Positive kernels for the spin-3/2 chain with XX couplings (1/3)^(r − 1)

Each site n ∈ ℤ has a spin Sₙ of length 3/2 (ħ = 1), and

H = Σₙ Σᵣ J(r) (SˣₙSˣₙ₊ᵣ + SʸₙSʸₙ₊ᵣ),

with J(r) = (1/3)^(r − 1) for every r ≥ 1. Bound the ground-state energy per site, e, with no cut-off on the range.

Bounds are rounded outwards (lower ones down, upper ones up), and each term of a lower bound is rounded down. Gaps and percentages come from the printed numbers.

For a block of ℓ adjacent spins with total spin T, let Q(ℓ) = (Tˣ)² + (Tʸ)² ≥ 0. Summed over positions, it holds each pair at distance r < ℓ with weight 2(ℓ − r), and each [(Sˣₙ)² + (Sʸₙ)²] with weight ℓ. Since J = 1, 1/3, 1/9, 1/27, 1/81, 1/243, … is convex, the numbers a(ℓ) = [J(ℓ − 1) − 2J(ℓ) + J(ℓ + 1)]/2 are positive: a(4) = 2/81, a(5) = 2/243, a(6) = 2/729, a(7) = 2/2187, …. Per site, the sum of a(ℓ)Q(ℓ) over ℓ ≥ 4 is ½G(0) [(Sˣₙ)² + (Sʸₙ)²] + Σᵣ G(r) [SˣₙSˣₙ₊ᵣ + SʸₙSʸₙ₊ᵣ], where G equals J for r ≥ 3 and continues inwards along a straight line, G(2) = 5/27, G(1) = 7/27 and G(0) = 1/3. G is called a positive kernel because this operator is nonnegative. Odd blocks have half-integer spin and Q ≥ 1/2, so it is even at least (1/2)[a(5) + a(7) + …] ≥ 0.0046.

Taking that operator out of H leaves J − G = 20/27 at r = 1 and 4/27 at r = 2, and the self-energy −(1/6) [(Sˣₙ)² + (Sʸₙ)²]. This is the sum of the translates of

K = (10/27) (Sˣ₁Sˣ₂ + Sʸ₁Sʸ₂ + Sˣ₂Sˣ₃ + Sʸ₂Sʸ₃) + (4/27) (Sˣ₁Sˣ₃ + Sʸ₁Sʸ₃) − (1/18) [(Sˣ₁)² + (Sʸ₁)² + (Sˣ₂)² + (Sʸ₂)² + (Sˣ₃)² + (Sʸ₃)²],

and so at least K's lowest level per site. The sectors of K begin at −2.06484 for total Sᶻ = ±½ (12 states), −1.924 for ±3/2 (10), −1.598 for ±5/2 (6), −1.043 for ±7/2 (3) and −0.25 for ±9/2 (1). So e ≥ −2.0649 + 0.0046 = −2.0603.

A matrix-product state of bond dimension 24, with blocks of over 49 spins bounded piecewise by Cauchy–Schwarz, gives e ≤ −1.886. It has ⟨Q(4)⟩ = 2.14, ⟨Q(5)⟩ = 4.09, ⟨Q(6)⟩ = 2.89, ⟨Q(7)⟩ = 4.71 and ⟨Q(12)⟩ = 5.03. Its Σ a(ℓ)[⟨Q(ℓ)⟩ − min Q(ℓ)] over 4 ≤ ℓ ≤ 49 is 0.096, which is 55% of the gap from −1.886 down to −2.0603.

Using only blocks with ℓ ≥ 6 gives G(0), …, G(4) ≈ 0.053498, 0.0453, 0.0370, 0.0288, 0.02058, so J − G ≈ 0.9547, 0.2963, 0.0823, 0.0165. Sharing each remaining term unevenly among its copies on five spins gives

K = 0.22 (Sˣ₁Sˣ₂ + Sʸ₁Sʸ₂) + 0.25735 (Sˣ₂Sˣ₃ + Sʸ₂Sʸ₃) + 0.25735 (Sˣ₃Sˣ₄ + Sʸ₃Sʸ₄) + 0.22 (Sˣ₄Sˣ₅ + Sʸ₄Sʸ₅) + 0.14 (Sˣ₁Sˣ₃ + Sʸ₁Sʸ₃) + 0.0163 (Sˣ₂Sˣ₄ + Sʸ₂Sʸ₄) + 0.14 (Sˣ₃Sˣ₅ + Sʸ₃Sʸ₅) + 0.04115 (Sˣ₁Sˣ₄ + Sʸ₁Sʸ₄) + 0.04115 (Sˣ₂Sˣ₅ + Sʸ₂Sʸ₅) + 0.0165 (Sˣ₁Sˣ₅ + Sʸ₁Sʸ₅) + 0.04 [(Sˣ₁)² + (Sʸ₁)²] − 0.1 [(Sˣ₂)² + (Sʸ₂)²] + 0.0933 [(Sˣ₃)² + (Sʸ₃)²] − 0.1 [(Sˣ₄)² + (Sʸ₄)²] + 0.04 [(Sˣ₅)² + (Sʸ₅)²].

The lowest sectors of K begin at −1.9234 for total Sᶻ = ±½, −1.910 for ±3/2, −1.863 for ±5/2 and −1.742 for ±7/2. So e ≥ −1.9234 + 0.0005 (odd blocks) − 0.0005 (rounding of the couplings) = −1.9234.

Below, couplings that fit in a cluster are bounded by minimizing over density matrices with equal left and right marginals. The longer ones are each set to their least value, about −2.803 J(r), or absorbed in a kernel that equals J at those distances. It is the straight line, or an optimized one that may hold any squares of weighted sums of 25 adjacent spins and reweight the odd blocks. A gap is the distance to −1.886 as a fraction of |e| ≈ 1.886.

spins | ΣJ beyond the cluster | bond by bond | gap | straight line | gap | optimized | gap | its time
3 | 0.17 | −2.276 | 21% | −2.028 | 7.5% | −1.986 | 5.3% | 0.3 s
4 | 0.056 | −2.172 | 15% | −1.982 | 5.1% | −1.963 | 4.1% | 0.6 s
5 | 0.019 | −1.938 | 2.8% | −1.922 | 1.9% | −1.915 | 1.5% | 27 s

Altogether −1.915 ≤ e ≤ −1.886. The lower bound comes from the table's optimized entry for five spins, by a separate certificate that is not printed. On five spins the optimized kernel leaves a gap of 0.029, 1.8 times smaller than the 0.052 from bounding far bonds one by one. The kernels there, and the uncertified means of SˣₙSˣₙ₊ᵣ + SʸₙSʸₙ₊ᵣ, are:

r | J | straight-line G | optimized G | mean with the optimized G | in the trial state
0 | – | 0.053 | 0.026 | – | –
1 | 1.0 | 0.045 | 0.013 | −2.435 | −2.388
2 | 0.33 | 0.037 | 0.007 | 2.083 | 1.957
3 | 0.11 | 0.029 | 0.006 | −2.062 | −1.781
4 | 0.037 | 0.021 | 0.009 | 2.281 | 1.664